A lower bound worked in full for phosgene (COCl₂), (4e, 3o)

The model geometry is planar C2v, with these bond lengths in Å: each C–Cl 1.73; C–O 1.18. Angle: Cl1–C–Cl2 112°. H is the Coulomb Hamiltonian of 4 electrons in the 3 natural orbitals of a ¹A₁ CASSCF/cc-pVDZ solution, with 22 inner orbitals (10 a₁, 2 a₂, 2 b₁, 8 b₂) kept full.

Orbitals (C2v labels; main atomic weights):
1 (a₁): on O; O 2s 44%, O 2p 40%
2 (b₁): π(C–O); O 2p 64%, C 2p 32%
3 (b₁): π*(C–O); C 2p 56%, O 2p 34%

With E_pq = Σ_σ a†_pσ a_qσ, and leaving out the constant energy of the nuclei and inner orbitals, H = Σ h_pq E_pq + ½ Σ (pq|rs)(E_pq E_rs − δ_qr E_ps). The integrals below, rounded to whole millihartrees (mEh), define this finite model, whose lower bounds say nothing about the continuum. Those not related to them by permutation symmetry are zero.
h₁₁ = −2631, h₂₂ = −2226, h₃₃ = −1711, h₂₃ = −432
(11|11) = 699, (22|22) = 592, (33|33) = 580, (11|22) = 548, (11|33) = 532, (22|33) = 564
(12|12) = 51, (13|13) = 64, (23|23) = 179
(11|23) = 174, (12|13) = 40, (22|23) = 113, (23|33) = 70

Enclose its lowest singlet energy E by a trial state and a certificate short enough to check.

Energy bounds are rounded outwards (lower ones down, upper ones up), and floors on eigenvalues are rounded down. Gaps come from the printed energies.

The determinant Φ with occupations |220⟩ has E₀ = 2h₁₁ + 2h₂₂ + (11|11) + (22|22) + 4(11|22) − 2(12|12) = −6333. These orthogonal functions have its spin:
E₃₂²Φ/2, with coupling to Φ (23|23) = 179, lies −2h₂₂ + 2h₃₃ − (22|22) + (33|33) − 4(11|22) + 4(11|33) + 2(12|12) − 2(13|13) = 928 above it
E₃₁²Φ/2, with coupling to Φ (13|13) = 64, lies −2h₁₁ + 2h₃₃ − (11|11) + (33|33) − 4(11|22) + 4(22|33) + 2(12|12) − 2(23|23) = 1529 above it
On Φ and these, H − E₀ has the lower triangle [0; 179, 928; 64, 51, 1529]. The coefficients 1, −0.18, −0.03 give E ≤ −6333 − 36.2859/1.0333 ≤ −6368.11. Full CI, which is numerically exact, gives E ≤ −6368.170, so the correlation energy E₀ − E is 35.170 mEh.

On 4 electrons, H is a sum over pairs of K = (h + h′)/3 + v, where h and h′ act on the pair's two electrons and v is their repulsion. A singlet has on average 3 singlet and 3 triplet pairs. Each costs at least K's lowest eigenvalue for its spin (the D condition). The normalized pair 11 has 2×(−2631)/3 + 699 = −1055.0, and 12 has (−2631 − 2226)/3 + 548 ± 51. Here are K's blocks, as rounded lower triangles, each with a floor on its eigenvalues that was proved by exact elimination.
Singlet 11, 22, 23, 33: [−1055.0; 51.0, −892.0; 56.6, −43.8, −569.3; 64.0, 179.0, −104.7, −560.7] ≥ −1080.0
Singlet 12, 13: [−1020.0; 70.0, −851.3] ≥ −1045.3
Triplet 12, 13: [−1122.0; −10.0, −979.3] ≥ −1122.7
Triplet 23: at least −927.4
So E ≥ −3×1080.0 − 3×1122.7 = −6608.1, a gap of 682% of the correlation energy.

Holes give the Q condition. The full shell has the Fock elements F₁₁ = −2631 + 699 + 2×548 − 51 + 2×532 − 64 = 113, F₂₂ = −2226 + 592 + 2×548 − 51 + 2×564 − 179 = 360, F₃₃ = −1711 + 580 + 2×532 − 64 + 2×564 − 179 = 818 and F₂₃ = 59, and the energy tr(h + F) = −5277. Its 2 holes have −F for h and the same repulsion, and form one singlet pair.
Singlet 11, 22, 23, 33: [473.00; 51.00, −128.00; 56.57, 76.37, −435.00; 64.00, 179.00, 15.56, −1056.00] ≥ −1091.18
Singlet 12, 13: [126.00; 155.00, −335.00] ≥ −382.27
So E ≥ −5277 − 1091.18 = −6368.18, which is exact but for rounding, since any state of one pair is allowed.